Weighted clusters for a compass–Heisenberg-type model on a bond-depleted diamond lattice, K = (1, 1, 1), J = −0.3

Spins 1/2 with Pauli matrices σ = (X, Y, Z) sit on an infinite diamond lattice with 1/4 of its bonds removed. Its 3D cell has four sites (A, B1, B2, C), and C(−1,1,1) is C shifted by (−1,1,1) cells. Each cell's six bonds form three symmetry classes:
class 1, K₁ = 1: x-bond A–B2; y-bond A–B1 (making three-site paths)
class 2, K₂ = 1: x-bond B1–C; y-bond B2–C(−1,1,1) (making three-site paths)
class 3, K₃ = 1: z-bonds A–B1(0,1,0), A–B2(1,0,0) (making three-site paths)
H = Σ K σᵞᵢσᵞⱼ + J Σ σᵢ·σⱼ counts each bond once, with J = −0.3. Here γ is the bond's own axis. Bound the ground-state energy per site, e.

Bounds are rounded outwards (lower ones down, upper ones up), and a tiny safety margin can shift even round values. Unless stated otherwise, gaps and percentages come from the printed numbers.

Let k₁, k₂, k₃ be the means of ⟨σᵞσᵞ⟩ over each class and c₁, c₂, c₃ those of ⟨σ·σ⟩ over each class. Then e = 0.5 k₁ + 0.5 k₂ + 0.5 k₃ − 0.15 c₁ − 0.15 c₂ − 0.15 c₃. A symmetry that permutes the bonds' axes permutes X, Y and Z with them, by a rotation that includes time reversal if the permutation is odd. One bond is diagonal in Bell states, with levels −0.1, −1.3, 0.7, 0.7. Term by term, e ≥ −(3/2) × 1.3 = −1.9500.

Any state bounds e from above. These repeat a unit along the given cell vectors, perhaps with commuting or disjoint gates on top, so that interval arithmetic can evaluate them on the infinite lattice.
optimized unit | repeated by | e ≤
eight unentangled spins | (1,0,0) (0,1,1) (0,1,−1) | −0.65 + 10⁻⁶
eight spins with 12 commuting gates exp(−iθSᶻSᶻ), one a bond, in local axes | (1,0,0) (0,1,1) (0,1,−1) | −0.8965
one 16-site cluster | (2,0,0) (1,−1,1) (0,1,1) | −0.8454
one 16-site cluster joined by three 4-site and one 2-site gate | (1,0,1) (1,0,−1) (0,2,0) | −0.9238

For Anderson's cluster bound, spread one cell's total couplings, 2 for k₁, 2 for k₂, 2 for k₃, −0.6 for c₁, −0.6 for c₂ and −0.6 for c₃, over the matching terms in a cluster, to make an operator W. Averaged over its symmetry copies, ⟨W⟩ = 4e in the ground state, so e ≥ λ/4 for its lowest eigenvalue λ. The weights can be tuned, and other terms added with weights that cancel over equivalent places, since neither changes that average. These are four of 34 clusters tried with tuned weights, each the best trade-off of bound and simplicity in its size range, except IV, picked as a weaker contrast:
I, a class-2 bond with its three neighbours and one further site: B1, C, A(0,−1,0), A, B2(1,−1,−1), A(0,−1,−1)
II, B1 with its three neighbours and four further sites: B1, A(0,−1,0), A, C, B1(0,−1,0), B1(0,1,0), B2(0,−1,0), B2(1,−1,−1)
III, B1 with its three neighbours and seven further sites: B1, A(0,−1,0), A, C, B1(0,−1,0), B1(0,1,0), B2(0,−1,0), B2, B2(1,−1,−1), B2(1,−1,0), B2(1,0,0)
IV, C with its two neighbours and eight further sites: C, B1, B2(1,−1,−1), A(0,−1,0), A(0,−1,−1), A, A(1,−1,−1), B1(0,−1,0), B2(0,−1,−1), B1(0,0,−1), B2(1,−1,0)

The table has certified lower bounds on e, with the number of free weights in brackets. The gap is from a row's best bound to the best trial state's energy, relative to that energy's magnitude, 0.9238.
cluster | sites | bonds by class | equal weights | tuned weights | added pair terms | added four-site terms | gap | seconds
I | 6 | 1+2+2 | −1.1960 | −1.0872 (4) | −1.0751 (16) | −1.0739 (66) | 16% | 0.3
II | 8 | 3+2+2 | −1.1868 | −1.0638 (8) | −1.0622 (21) | not run | 15% | 0.3
III | 11 | 4+2+4 | −1.0762 | −1.0146 (14) | −0.9889 (58) | not run | 7.0% | 6
IV | 11 | 4+2+4 | −1.1040 | −1.0534 (4) | −1.0521 (9) | not run | 14% | 2
On III, tuned weights close 40% of the gap from −1.0762 and added pair terms 17%.

Number the sites of IV from 1 to 11. Each row's terms share its weight evenly.
for | terms | equal weight | mean in a ground state of that W | tuned weight
k₁ | 2–6, 3–7 | 1 | −0.604 | 1.6
k₁ | 4–8, 5–9 | 1 | −0.654 | 0.4
k₂ | 1–2, 1–3 | 2 | −0.622 | 2
k₃ | 2–4, 3–5 | 1 | −0.330 | 1.7
k₃ | 4–11, 5–10 | 1 | −0.692 | 0.3
c₁ | 2–6, 3–7 | −0.3 | 0.572 | −0.5
c₁ | 4–8, 5–9 | −0.3 | 0.603 | −0.1
c₂ | 1–2, 1–3 | −0.6 | 0.568 | −0.6
c₃ | 2–4, 3–5 | −0.3 | 0.146 | −0.5
c₃ | 4–11, 5–10 | −0.3 | 0.513 | −0.1
Equal weights let k₃ be −0.692 on 4–11 but −0.330 on the equivalent 2–4. Tuning gives these two terms the weights 0.15 and 0.85, and both means become −0.528 in a mixture of the tuned W's lowest states. With these rounded weights, interval Cholesky factorization proves W ≥ −4.2150, so e ≥ −1.0538. The table's −1.0534 comes from a separate certificate, with the weights tuned to seven decimals.

That optimum still tells apart operators that the lattice makes equivalent. Added terms equalize the sets (a) and (b) in turn, each the best of up to four tried, using two of the five further free weights.
set | added terms | mean just before its turn | weight
(a) | X₂X₆, Y₃Y₇ | 0.577 | 0.18
(a) | X₄X₈, Y₅Y₉ | 0.547 | −0.18
(b) | X₃X₅, Y₂Y₄ | 0.492 | 0.09
(b) | X₄X₁₁, Y₅Y₁₀ | 0.455 | −0.09
The ten earlier weights are now 1.66, 0.34, 2, 1.73, 0.27, −0.58, −0.02, −0.6, −0.55, −0.05. With this rounding, W ≥ −4.2085, so e ≥ −1.0522, a gain of 0.0016. With unrounded weights, the two steps bring 67% and 33% of the gain. The table's −1.0521 comes from a separate certificate, with all nine free weights tuned to seven decimals.

The best lower bound is the table's entry for III with added pair terms, whose certificate isn't printed. So −0.9889 ≤ e ≤ −0.9238, which is 0.2738 to 0.3389 below the unentangled state's −0.65. Diagonalizing 16 sites with periods (1,0,1) (1,0,−1) (0,2,0) gives an uncertified −0.9330.
uncertified mean | optimum of cluster III | best trial state | difference × coefficient in e
k₁ | −0.4538 | −0.4801 | −0.0132
k₂ | −0.6141 | −0.6130 | 0.0006
k₃ | −0.5133 | −0.3482 | 0.0826
c₁ | 0.4303 | 0.2721 | 0.0237
c₂ | 0.6099 | 0.4431 | 0.0250
c₃ | 0.2816 | 0.6393 | −0.0537
The last column adds up to 0.0650, which differs from cluster III's gap of 0.0651 owing to rounding.

Retuning cluster III, without added terms, at other values of J gives these bounds, beside some of its uncertified means:
J | e ≥ | c₁ | c₂ | c₃
−0.9 | −1.4997 | 0.54 | 0.66 | 0.64
−0.7 | −1.3222 | 0.50 | 0.64 | 0.57
−0.5 | −1.1594 | 0.46 | 0.62 | 0.46
−0.1 | −0.8941 | 0.46 | 0.52 | 0.06
0.1 | −1.0628 | −1.40 | −1.78 | −1.20
0.5 | −1.9636 | −1.39 | −1.85 | −1.34
Used as a trial state at another J, the original ground state has energy e + (0.5 c₁ + 0.5 c₂ + 0.5 c₃)(J + 0.3), which can't be below that row's bound. Since e ≤ −0.9238, J = −0.1 gives 0.5 c₁ + 0.5 c₂ + 0.5 c₃ ≥ (−0.8941 + 0.9238)/0.2 ≥ 0.148 and J = −0.9 gives 0.5 c₁ + 0.5 c₂ + 0.5 c₃ ≤ (−1.4997 + 0.9238)/(−0.6) ≤ 0.960.